A two-dimensional donor in a half disc with a harmonic potential and a Robin wall: local-energy bounds

In effective atomic units, H = −½∇² − 2/r + 0.03125r² acts in the 2D continuum region r < 3, 0 < φ < π, with ∂ψ/∂r = 0.25ψ at r = 3 and ψ = 0 on the flat part of the boundary. Bound E, the lowest level with the angular factor sin φ, from both sides. Levels are counted within that sector.

Bounds are rounded outwards (lower ones down, upper ones up). Gaps come from the printed numbers.

The angular factor is an eigenfunction of the angular Laplacian with eigenvalue −1. Put r = 3x and write the radial function as r f(x). On 0 < x < 1,
  Hf = [−16x f″ − 48f′ − (192 − 81x³)f]/(288x).
The boundary condition is f′(1) = −(1/4)f(1). If f > 0 inside, E lies between the extremes of the local energy e = Hf/f (Barta). For e to stay finite, f needs f′(0) = −4f(0) (the cusp).

For f = a₀ + a₁x + a₂x² that means 4a₀ + a₁ = 0 and a₀ + 5a₁ + 9a₂ = 0, so f = 9 − 36x + 19x². It has a zero between 0 and 1/2, since f(1/2) = −17/4, and gives no bound.

Degree 7 allows:
  f = 89 − 356x + 713x² − 923x³ + 832x⁴ − 507x⁵ + 187x⁶ − 31x⁷,
  f′ = −356 + 1426x − 2769x² + 3328x³ − 2535x⁴ + 1122x⁵ − 217x⁶,
  f″ = 1426 − 5538x + 9984x² − 10140x³ + 5610x⁴ − 1302x⁵,
  288x·Hf = −22912x + 84624x² − 135063x³ + 95340x⁴ + 11481x⁵ − 79419x⁶ + 73344x⁷ − 41067x⁸ + 15147x⁹ − 2511x¹⁰,
  e = (−22912 + 84624x − 135063x² + 95340x³ + 11481x⁴ − 79419x⁵ + 73344x⁶ − 41067x⁷ + 15147x⁸ − 2511x⁹)/(25632 − 102528x + 205344x² − 265824x³ + 239616x⁴ − 146016x⁵ + 53856x⁶ − 8928x⁷).
Expand both polynomials in x^j(1 − x)^(9 − j):
j | numerator | denominator | ratio
0 | −22912 | 25632 | −0.8939
1 | −121584 | 128160 | −0.9487
2 | −282903 | 307872 | −0.9189
3 | −405237 | 453888 | −0.8928
4 | −400770 | 444960 | −0.9007
5 | −282351 | 304416 | −0.9275
6 | −135591 | 148032 | −0.9160
7 | −44322 | 49536 | −0.8947
8 | −9843 | 10656 | −0.9237
9 | −1036 | 1152 | −0.8993
The denominators are positive, so f has no other zero and e is a weighted mean of the ratios. Rows 1 and 3 prove −0.9487 ≤ E ≤ −0.8928. Subdivision sharpens that to −0.9202 ≤ E ≤ −0.8938, with e least near x = 0.21.

The next level in the sector is Δ ≈ 0.816 higher. Polynomials fitted to flatten e about a numerical solution's energy, checked exactly, give:
degree | lower | upper | gap/Δ | seconds
4 | −1.28 | −0.45 | 1.0 | 0.007
6 | −0.934 | −0.889 | 0.055 | 0.009
8 | −0.9131 | −0.9118 | 0.0016 | 0.01
10 | −0.912456 | −0.912433 | 2.8e-5 | 0.02
13 | −0.912444623 | −0.912444582 | 5.0e-8 | 0.03

At E ≈ −0.9124 the eigenfunction's series begins 1 − 4x + 8.05x² − 10.8x³ + 11.1x⁴ − 9.47x⁵, and f/89 begins 1 − 4x + 8.01x² − 10.4x³ + 9.35x⁴ − 5.70x⁵. The printed f of degree 7 has ⟨r⟩ ≈ 1.634, against 1.628 for the eigenfunction (both uncertified). Its bounds are 0.032 Δ apart, while its mean energy is only 1.8e-5 Δ above E (from unrounded values).

The sector's lowest level of H + g/r is concave in g, with slope ⟨1/r⟩. Local-energy bounds put it above −0.8336 at g = 0.1, above −0.9958 at g = −0.1 and below −0.9124 at g = 0. The two chords give 0.788 ≤ ⟨1/r⟩ ≤ 0.834.